Beyond T2 with three-electron density matrices: trifluoroethylene (C₂HF₃) with its F1–C1–C2–F2 dihedral at 70°, (6e, 6o)

The model geometry is planar Cs, with these bond lengths in Å: C1–F1 1.33; C1–C2 1.32; C2–F2 1.32; C2–F3 1.32; C1–H 1.08. Angles: F1–C1–C2 122°, F2–C2–C1 127°, F3–C2–C1 122°, H–C1–C2 123°. Dihedral: F1–C1–C2–F2 0°. From there the two halves turn rigidly about C1–C2, until the dihedral F1–C1–C2–F2 is 70°. H is the Coulomb Hamiltonian of 6 electrons in the 6 natural orbitals of a singlet CASSCF/6-31G solution, with 17 inner orbitals kept full. This finite model is defined by its integrals in double precision, and its lower bounds say nothing about the continuum.

Orbitals (main atomic weights):
1: σ(C1–C2); C1 2s 31%, C2 2p 25%, C2 2s 18%
2: σ(C1–H); C1 2p 49%, H 1s 35%
3: mixed; C1 2p 49%, C2 2p 42%
4: π*(C–F, C–C); C2 2p 45%, C1 2p 43%
5: σ*(C1–C2, C1–H); H 1s 39%, C1 2s 38%
6: σ*(C1–C2, C1–H); C1 2p 39%, C2 2s 27%, H 1s 15%

The determinant Φ with occupations |222000⟩ lies at −374.3377 hartree. E is H's lowest singlet eigenvalue, in millihartree (mEh) from there, and −E will be called the correlation energy. How much of the gap that the two-electron conditions leave do the four three-electron conditions close, and which of them matter?

Energy bounds are rounded outwards (lower ones down, upper ones up). The gaps and percentages that follow come from the printed numbers.

⟨H⟩ is linear in the one- and two-electron density matrices (the moments), so its minimum under conditions that every state obeys is a lower bound, here certified in interval arithmetic. The minimizing moments are called the optimum. With annihilators a, occupations n = a†a and their total N, ⟨B†B⟩ ≥ 0 for any linear combination B of monomials aa (D), a†a† (Q) or a†a (G). For aaa (T1) or a†aa (T2), the three-electron terms cancel in ⟨B†B + BB†⟩ ≥ 0. The moments are spin-invariant, and obey the sum rules ⟨X(N − 6)⟩ = ⟨XS_z⟩ = 0 for X = 1 or a†a.

Full CI (175 singlet functions) gives a state Ψ with the leading weights |222000⟩ 0.876, |220200⟩ 0.097, |121110⟩ 0.0053, |121101⟩ 0.0034, |211101⟩ 0.0033, |202020⟩ 0.0033. Ψ proves E ≤ −97.1692 and is numerically exact, so a lower bound's gap to that is its own slack. With two-electron moments alone:
conditions | E ≥ | gap | gap over −E | seconds
DQG | −104.37 | 7.2008 | 7.4% | 0.1
DQG+T1 | −98.293 | 1.1238 | 1.2% | 0.3
DQG+T1+T2 | −97.2942 | 0.1250 | 0.13% | 1.5

T1 and T2 each ask only that a sum of two squares be positive. With three-electron moments as further unknowns, each square can be held positive alone: ⟨B†B⟩ ≥ 0 for B of type aaa (D3) and a†a†a† (Q3), which add up to T1, and a†aa (E3) and a†a†a (F3), which add up to T2. The sum rules, now also with X = a†a†aa, tie the 20 electron triples to the 15 pairs. The unknowns grow from 372 to 3,067, and the new conditions are matrices of these sizes.
operators | size
D3, Q3, spin 1/2 | 70
D3, Q3, spin 3/2 | 20
E3, F3, spin 1/2 | 216
E3, F3, spin 3/2 | 90

Each line below adds some of them to DQG+T1+T2. An eigenvalue is the least value of a condition's mean square over B with coefficients of norm 1, and the last column has those below −10⁻⁵ of the conditions left out, at the optimum found. That optimum is uncertified. Its three-electron moments do not enter ⟨H⟩ and need not be unique, so one violated inequality can sometimes be mended at no cost, even where the whole condition cannot.
added | E ≥ | gap over −E | share of the DQG+T1+T2 gap closed | seconds | eigenvalues
D3 and Q3 | −97.2941 | 0.13% | 0.1% | 22 | E3 −0.0010, F3 −0.0011
E3 | −97.1939 | 0.025% | 80% | 23 | Q3 −0.00009, F3 −0.00013
F3 | −97.1926 | 0.024% | 81% | 22 | D3 −0.00017, E3 −0.00022
E3 and F3 | −97.1722 | 0.0031% | 98% | 26 | –
all four | −97.1721 | 0.0030% | 98% | 29 | –

With D3 and Q3, the optimum violates F3, for example on orbitals 1 [σ(C1–C2)], 2 [σ(C1–H)], 3 [mixed] and 5, 6 [σ*(C1–C2, C1–H)]. Take B₁ = a†₃↑a†₅↑a₂↓, B₂ = a†₃↑a†₆↑a₁↓, B₃ = a†₂↑a†₃↑a₅↓ and B₄ = a†₁↑a†₃↑a₆↓.
rounded mean of | Ψ | optimum
B₁†B₁ = n₂↓(1−n₃↑)(1−n₅↑) = n₂↓ − n₂↓n₃↑ − n₂↓n₅↑ + n₂↓n₃↑n₅↑ | 0.10040 | 0.10051
B₂†B₂ = n₁↓(1−n₃↑)(1−n₆↑) | 0.09906 | 0.09907
B₃†B₃ = (1−n₂↑)(1−n₃↑)n₅↓ | 0.00065 | 0.00057
B₄†B₄ = (1−n₁↑)(1−n₃↑)n₆↓ | 0.00039 | 0.00022
B₁†B₂ = −(1−n₃↑)a†₂↓a†₆↑a₅↑a₁↓ | 0.00022 | 0.00030
B₁†B₃ = (1−n₃↑)a†₂↑a†₂↓a₅↓a₅↑ | −0.00641 | −0.00687
B₁†B₄ = (1−n₃↑)a†₁↑a†₂↓a₆↓a₅↑ | 0.00293 | 0.00259
B₂†B₃ = (1−n₃↑)a†₁↓a†₂↑a₆↑a₅↓ | 0.00293 | 0.00238
B₂†B₄ = (1−n₃↑)a†₁↑a†₁↓a₆↓a₆↑ | −0.00375 | −0.00342
B₃†B₄ = −(1−n₃↑)a†₁↑a†₅↓a₆↓a₂↑ | −0.00016 | −0.00009
For B = B₁ − B₂ + 11B₃ − 12B₄, the last column gives ⟨B†B⟩ = 0.10051 + 0.09907 + 121×0.00057 + 144×0.00022 − 2×0.00030 − 22×0.00687 − 24×0.00259 − 22×0.00238 − 24×0.00342 + 264×0.00009 = −0.02435, against 0.01027 in Ψ. T2 lets this pass, because the optimum's ⟨BB†⟩ is about 231, which makes up for it. Imposing this 4×4 block alone gains next to nothing.

The optima can be compared with Ψ. In this selection, n with no arrow counts both spins, and S is an orbital's spin.
rounded mean of | Ψ | all four | DQG+T1+T2 | DQG
n₁ | 1.982 | 1.982 | 1.982 | 1.979
n₂ | 1.978 | 1.978 | 1.977 | 1.975
n₃ | 1.789 | 1.789 | 1.789 | 1.777
n₄ | 0.211 | 0.211 | 0.211 | 0.223
n₅ | 0.022 | 0.022 | 0.023 | 0.025
n₆ | 0.017 | 0.017 | 0.018 | 0.020
a†₄↑a†₄↓a₃↓a₃↑ | −0.295 | −0.295 | −0.295 | −0.302
a†₅↑a†₅↓a₂↓a₂↑ | −0.061 | −0.061 | −0.061 | −0.069
a†₆↑a†₆↓a₂↓a₂↑ | −0.038 | −0.038 | −0.038 | −0.044
S₁·S₃ | −0.006 | −0.006 | −0.006 | −0.008
S₄·S₅ | −0.005 | −0.005 | −0.005 | −0.005

So −97.1721 ≤ E ≤ −97.1692. The three-electron conditions divide the gap by about 0.1250/0.0029 = 43, for 19 times the run time.